One electron in He₄H₂⁹⁺, with neighbouring nuclei 0.5 bohr apart

Nuclei of charges 1, 1, 2, 2, 2 and 2 are fixed at the corners ±x, ±y and ±z of a regular octahedron of edge 0.5 bohr. In atomic units and in the continuum, an electron has h = −∇²/2 − Σ Zₖ/rₖ. Bound its lowest level E.

Final and intermediate bounds are rounded outwards (lower ones down, upper ones up), with their coefficients and those of P rounded in the safe direction and distances between nuclei down. Gaps come from the printed bounds.

1. The united atom. With kinetic shares 1/10, 1/10, 1/5, 1/5, 1/5, 1/5, h is an average of atoms of charge 10, so E ≥ −10²/2 = −50.

2. One function on each nucleus. With K = (κ² − ∇²)/2, each 1/rₖ is K/κ on e^(−κrₖ) and at most K/(2κ) on its K-orthogonal complement (Coulomb Sturmians). In K's inner product their normalized overlap is S = (1 + κd)e^(−κd) at distance d. So h's nth level is at least −κ²/2 if Σ Zₖ + λₙ ≤ 2κ, where λₙ is the nth largest eigenvalue of SₖₗZₗ.
At κ = 6.50, S is at most 0.1648 (d = 0.5) and 0.0565 (d = 0.5√2), and λ₁ is at most the largest row sum with the weights 0.68, 0.68, 1, 1, 1, 1:
nuclei 1 and 2: 1 + (8·0.1648 + 0.68·0.0565)/0.68 ≤ 2.996
nuclei 3, 4, 5 and 6: 2 + 5.36·0.1648 + 2·0.0565 ≤ 2.997
As 10 + 2.997 ≤ 2·6.50, E ≥ −6.50²/2 = −169/8 ≥ −21.13.

3. Sharing between pairs of nuclei. Take a charge 1 from each end of 1–2 and a charge 2 from each end of 3–4, 5–6, and share the kinetic energy in proportion to charge. That makes h an average of diatomics h′ with charges 5 and 5. Rounding a length down only lowers the lowest level of h′ (Lieb and Simon). Let R be a diatomic's length, and r₁ and r₂ the distances to its ends. Put ξ = (r₁ + r₂)/R, η = (r₂ − r₁)/R, x = η² and ψ = (ξ + c)^σ·e^(−pξ)P(x), with σ = 10R/(2p) − 1. Then h′ψ/ψ + 2p²/R² = (GP/P − f)/(2r₁r₂), where y = 1/(ξ + c),
f = σ[2pc + σ + 1 − 2(p(c² − 1) + cσ)y + (σ − 1)(c² − 1)y²] and GP = (1 − x)(p²P − 2P′ − 4xP″) + 4xP′.
By Barta's inequality, P > 0 and GP ≥ P·max f prove that h′ is at least −2p²/R². P comes from the power series, and a polynomial is nonnegative on [0, 1] if its coefficients' running sums are.
R = 0.707, p = 2.3: σ = 7.07/4.6 − 1 ≈ 0.53696, and c = 0.895 gives f ≤ 3.036 − 0.024y + 0.050y² ≤ 3.038 for 0 < y ≤ 1/1.895. P = 1 + 1.12x + 0.33x² + 0.04x³ has GP − 3.038P = 0.012 − 0.00776x + 0.21836x² + 0.02438x³ − 0.2116x⁴, with running sums 0.012, 0.00424, 0.2226, 0.24698, 0.03538. So h′ ≥ −2·2.3²/0.707² ≥ −21.17.
R = 0.707, p = 2.3: σ = 7.07/4.6 − 1 ≈ 0.53696, and c = 0.895 gives f ≤ 3.036 − 0.024y + 0.050y² ≤ 3.038 for 0 < y ≤ 1/1.895. P = 1 + 1.12x + 0.33x² + 0.04x³ has GP − 3.038P = 0.012 − 0.00776x + 0.21836x² + 0.02438x³ − 0.2116x⁴, with running sums 0.012, 0.00424, 0.2226, 0.24698, 0.03538. So h′ ≥ −2·2.3²/0.707² ≥ −21.17.
Hence E ≥ −0.2·21.17 − 0.8·21.17 = −21.17.

4. A trial state. Put (3 + 3s + s²)e^(−s) at the centre of charge, with s = 6.4r. Its kinetic energy is (3/22)·6.4², and its potential is 6.4·v(s), with v = 1/s − (1/s + 148/99 + 98s/99 + 4s²/11 + 2s³/27 + 2s⁴/297)e^(−2s).
Charge 10 at distance 0.5√(1/2): s ≤ 2.2628 and v ≥ 0.36533.
So E ≤ (3/22)·6.4² − 6.4·(10·0.36533) ≤ −17.79.

Result: −21.13 ≤ E ≤ −17.79. Relative to the trial state's total binding, 17.79, the gaps are 181% (united atom), 18.8% (Sturmians) and 19.0% (pairs of nuclei). A Gaussian basis gives −18.11 (uncertified), 3.02 above the lower bound and 0.32 below the upper. The nuclei repel by 32/0.5 + 9/(0.5√2) ≥ 76.72, so the total is at least 55.59, above the −2 of separated nuclei.

Second case. Nuclei of charges 1, 1, 2, 2, 2 and 2 are fixed at the corners ±x, ±y and ±z of a regular octahedron of edge 1.65 bohr.

1. The united atom. As in the last case.

2. One function on each nucleus.
At κ = 6.01, S is at most 0.0006 (d = 1.65) and 0.0001 (d = 1.65√2), and λ₁ is at most the largest row sum with the weights 0.01, 0.01, 1, 1, 1, 1:
nuclei 1 and 2: 1 + (8·0.0006 + 0.01·0.0001)/0.01 ≤ 1.481
nuclei 3, 4, 5 and 6: 2 + 4.02·0.0006 + 2·0.0001 ≤ 2.003
As 10 + 2.003 ≤ 2·6.01, E ≥ −6.01²/2 ≥ −18.061.

3. A ball around each nucleus. For any vector field F, −∇² ≥ div F − F². Take F outward, of size Z(1 − x²) with x = r/a, in disjoint balls of radius a, and zero outside. In a ball that leaves the potential −W, with W ≤ Z²(1 − x²)²/2 + 2Zx/a + Σ Zₖ/(dₖ − ax), summed over the other nuclei at distances dₖ. That sum is convex, so it lies below its chord. The resulting quartic is convex for x ≥ 0.6, and below that x² − x⁴/2 ≥ 0.82x². Outside the balls the attraction is harmonic, so it peaks on a surface, where it's below W. Hence E ≥ −max W.
Nuclei 1 and 2, a = 0.825: the chord runs from 8/1.65 + 1/2.333 ≤ 5.278 to 8/0.825 + 1/1.508 ≤ 10.37, so
W ≤ 5.778 + 7.517x − x² + x⁴/2 ≤ max(5.778 + 0.6·7.517 − 0.36·0.82, 12.795) = 12.795.
Nuclei 3, 4, 5 and 6, a = 0.825: the chord runs from 6/1.65 + 2/2.333 ≤ 4.494 to 6/0.825 + 2/1.508 ≤ 8.599, so
W ≤ 6.494 + 8.954x − 4x² + 2x⁴ ≤ max(6.494 + 0.6·8.954 − 0.36·3.28, 13.448) = 13.448.
So E ≥ −13.448.

4. A trial state. Put (3 + 3s + s²)e^(−s) at the centre of charge, with s = 2.7r. Its kinetic energy is (3/22)·2.7², and its potential is 2.7·v(s), with v = 1/s − (1/s + 148/99 + 98s/99 + 4s²/11 + 2s³/27 + 2s⁴/297)e^(−2s).
Charge 10 at distance 1.65√(1/2): s ≤ 3.1502 and v ≥ 0.29629.
So E ≤ (3/22)·2.7² − 2.7·(10·0.29629) ≤ −7.005.

Result: −13.448 ≤ E ≤ −7.005. Relative to the trial state's total binding, 7.005, the gaps are 614% (united atom), 158% (Sturmians) and 92.0% (balls). A Gaussian basis gives −7.377 (uncertified). The nuclei repel by 32/1.65 + 9/(1.65√2) ≥ 23.250, so the total is at least 9.802, above the −2 of separated nuclei.

Third case. Nuclei of charges 1, 1, 2, 2, 2 and 2 are fixed at the corners ±x, ±y and ±z of a regular octahedron of edge 2 bohr.

1. The united atom. As in the last case.

2. One function on each nucleus.
At κ = 6.01, S is at most 0.0001 (d = 2) and 0.0001 (d = 2√2), and λ₁ is at most the largest row sum with the weights 0.01, 0.01, 1, 1, 1, 1:
nuclei 1 and 2: 1 + (8·0.0001 + 0.01·0.0001)/0.01 ≤ 1.081
nuclei 3, 4, 5 and 6: 2 + 4.02·0.0001 + 2·0.0001 ≤ 2.001
As 10 + 2.001 ≤ 2·6.01, E ≥ −6.01²/2 ≥ −18.061.

3. A ball around each nucleus.
Nuclei 1 and 2, a = 1: the chord runs from 8/2 + 1/2.828 ≤ 4.354 to 8 + 1/1.828 ≤ 8.548, so
W ≤ 4.854 + 6.194x − x² + x⁴/2 ≤ max(4.854 + 0.6·6.194 − 0.36·0.82, 10.548) = 10.548.
Nuclei 3, 4, 5 and 6, a = 1: the chord runs from 6/2 + 2/2.828 ≤ 3.708 to 6 + 2/1.828 ≤ 7.095, so
W ≤ 5.708 + 7.387x − 4x² + 2x⁴ ≤ max(5.708 + 0.6·7.387 − 0.36·3.28, 11.095) = 11.095.
So E ≥ −11.095.

4. A trial state. Put (3 + 3s + s²)e^(−s) at the centre of charge, with s = 2.3r. Its kinetic energy is (3/22)·2.3², and its potential is 2.3·v(s), with v = 1/s − (1/s + 148/99 + 98s/99 + 4s²/11 + 2s³/27 + 2s⁴/297)e^(−2s).
Charge 10 at distance 2√(1/2): s ≤ 3.2527 and v ≥ 0.28923.
So E ≤ (3/22)·2.3² − 2.3·(10·0.28923) ≤ −5.930.

Result: −11.095 ≤ E ≤ −5.930. Relative to the trial state's total binding, 5.930, the gaps are 743% (united atom), 205% (Sturmians) and 87.1% (balls). A Gaussian basis gives −6.319 (uncertified). The nuclei repel by 32/2 + 9/(2√2) ≥ 19.181, so the total is at least 8.086, above the −2 of separated nuclei.